TM gap above band 3 of a centred rectangular photonic crystal of square rods, with plane group cm

Light in the plane of an infinite crystal obeys −∇²E = (2πν)² εE, for the field perpendicular to the plane, where ν is 1 over the vacuum wavelength. The cell is spanned by perpendicular vectors of lengths 1 and 1.25, with the extra translation (1/2, 1/2). With centres in fractional coordinates, ε = 9 in squares of side 0.18 (parallel to the axes) centred at (0.15, 3/4) and (0.35, 1/4); ε = 9 in squares of side 0.08 (parallel to the axes) centred at (0.2, 0) and (0.3, 1/2); and ε = 1 elsewhere. Bound max ν₃(k) and min ν₄(k) over the Brillouin zone.

Bounds, including that on |k|, are rounded outwards (lower ones down, upper ones up). So are the percentages that bound gap/midgap, which come from the printed bounds on ν.

Wave vectors are listed in the reciprocal basis, so exp(2πi G·r) is periodic for integers G = (h, j) with h + j even, and |G|² = h² + 0.64j². The squares fill f = 4×0.18²/1.25 ≈ 0.1037 and 4×0.08²/1.25 ≈ 0.02048 of the cell. So ε has mean 1.993 and Fourier coefficients 8 × Σ f F S, where F is the product of sin x/x at x = π × side × each Cartesian component of G, and S is the mean of exp(−2πi G·r) over the centres. These are the first few, with each entry calculated from unrounded values:

G | G² | F | S | coefficient
(1, 1) | 1.64 | 0.916, 0.983 | 0.588i, 0.309 | 0.050 + 0.446i
(0, 2) | 2.56 | 0.869, 0.973 | −1, 1 | −0.561
(2, 0) | 4 | 0.800, 0.958 | −0.309, −0.809 | −0.332
(2, 2) | 6.56 | 0.695, 0.933 | 0.309, −0.809 | 0.055
(1, 3) | 6.76 | 0.682, 0.931 | −0.588i, 0.309 | 0.047 − 0.333i
(3, 1) | 9.64 | 0.565, 0.902 | −0.951i, −0.809 | −0.120 − 0.446i
(0, 4) | 10.24 | 0.537, 0.896 | 1, 1 | 0.592

Write [g] for a function's matrix in the kept plane waves. Ritz's method, with [ε], gives upper bounds. By Cauchy–Schwarz, multiplication by a positive g is at least the operator that is [1/g]⁻¹ on those waves and 0 on the rest. Apply that to g = c − ε, with a constant c > 9. The omitted waves then decouple and see ε = c. So replacing [ε] by c − [1/g]⁻¹ gives lower bounds, so long as each omitted wave has |k + G|² ≥ cν².

Symmetry and time reversal leave 1/4 of the zone, a quadrilateral with corners Γ = (0, 0), (0, 1), (41/50, 0) and (9/50, 1). There |k| ≤ 0.820, so c = (least omitted |G| − 0.820)²/1.03², rounded down, serves up to ν = 1.03. Where a coarse search puts the edges:

waves | next G² | c | ν₃ at about (0.205, 0) | ν₄ at about (0.410, 0) | time
17 | 9.64 | 4.92 | ≤ 0.859, no lower bound | ≤ 0.914, no lower bound | 4 ms
41 | 23.04 | 14.9 | [0.762, 0.834] | [0.816, 0.884] | 12 ms
131 | 66.56 | 50.7 | [0.8177, 0.8243] | [0.8675, 0.8737] | 89 ms
349 | 179.84 | 149 | [0.8220, 0.8233] | [0.8714, 0.8726] | 0.9 s

With 349 waves, the symmetry points and corners have:

k | vacuum ν² | ν₃ | ν₄
Γ | 0, 41/25 (×4) | [0.804, 0.806] | [0.914, 0.917]
(1/2, 1/2) | 0.41 (×2), 1.69 (×2) | [0.806, 0.808] | [0.872, 0.875]
(0, 1) | 16/25 (×2), 1 (×2) | [0.647, 0.649] | [0.884, 0.886]
(41/50, 0) | 0.67 (×3), 1.39 | [0.663, 0.665] | [0.899, 0.901]

The quadratic form is convex in k. So on a triangle, the top Ritz value in the centre's three lowest states is greatest at a corner, and bounds ν₃ from above. Five triangles give ν₃ ≤ 0.8964:

corners | its ν there
Γ, (0, 1), (9/100, 1/2) | 0.8812, 0.7277, 0.7424
Γ, (41/100, 0), (1/2, 1/2) | 0.8964, 0.8292, 0.8416
Γ, (1/2, 1/2), (9/50, 1) | 0.8913, 0.8417, 0.7419
(9/100, 1/2), (0, 1), (9/50, 1) | 0.7777, 0.6623, 0.6780
(41/100, 0), (41/50, 0), (1/2, 1/2) | 0.7985, 0.6785, 0.8624

For ν₄, take the lower-bound form, replace it by its tangent in k at the centre, and add a large penalty, of rank three, on its own three lowest states there. The least eigenvalue is then at most ν₄², and concave in k, so it's least at a corner. Five triangles give ν₄ ≥ 0.8077:

corners | its ν there
Γ, (0, 1), (9/50, 1) | 0.8077, 0.8234, 0.8275
Γ, (41/100, 0), (1/2, 1/2) | 0.8432, 0.8254, 0.8229
Γ, (1/2, 1/2), (9/100, 1/2) | 0.8703, 0.8090, 0.9390
(9/100, 1/2), (1/2, 1/2), (9/50, 1) | 0.9319, 0.8282, 0.8487
(41/100, 0), (41/50, 0), (1/2, 1/2) | 0.8559, 0.8587, 0.8270

Now bisect the worst cell repeatedly, each half keeping its parent's bound if that is better.

triangles | max ν₃ ≤ | min ν₄ ≥ | gap/midgap ≥ | time
2 + 2 | 0.9480 | 0.6018 | not proved | 0.6 s
5 + 5 | 0.8964 | 0.8077 | not proved | 1.8 s
20 + 20 | 0.8353 | 0.8504 | 1.7% | 7.3 s
80 + 80 | 0.8272 | 0.8573 | 3.5% | 35 s

So 0.8272 < ν < 0.8573 has no TM mode. Conversely ν₃ ≥ 0.8258 at about (0.256, 0) and ν₄ ≤ 0.8587 at about (0.298, 0.016), which encloses both edges and limits the ratio to 4.0%. Before rounding, the cutoff's uncertainty in those two levels makes up 97% of the enclosures' combined width. Those two Ritz states hold 66% and 60% of their electric energy where ε = 9.

TE modes fill this gap: band 3 runs from below 0.771 at (41/50, 0) to above 1.029 at Γ.

With 143 waves and other sizes:

side | max ν₃ | min ν₄
0.15, 0.05 | [0.911, 0.922] | [0.922, 0.926]
0.17, 0.07 | [0.849, 0.860] | [0.879, 0.889]
0.19, 0.09 | [0.786, 0.797] | [0.819, 0.830]
0.21, 0.11 | [0.731, 0.740] | [0.757, 0.768]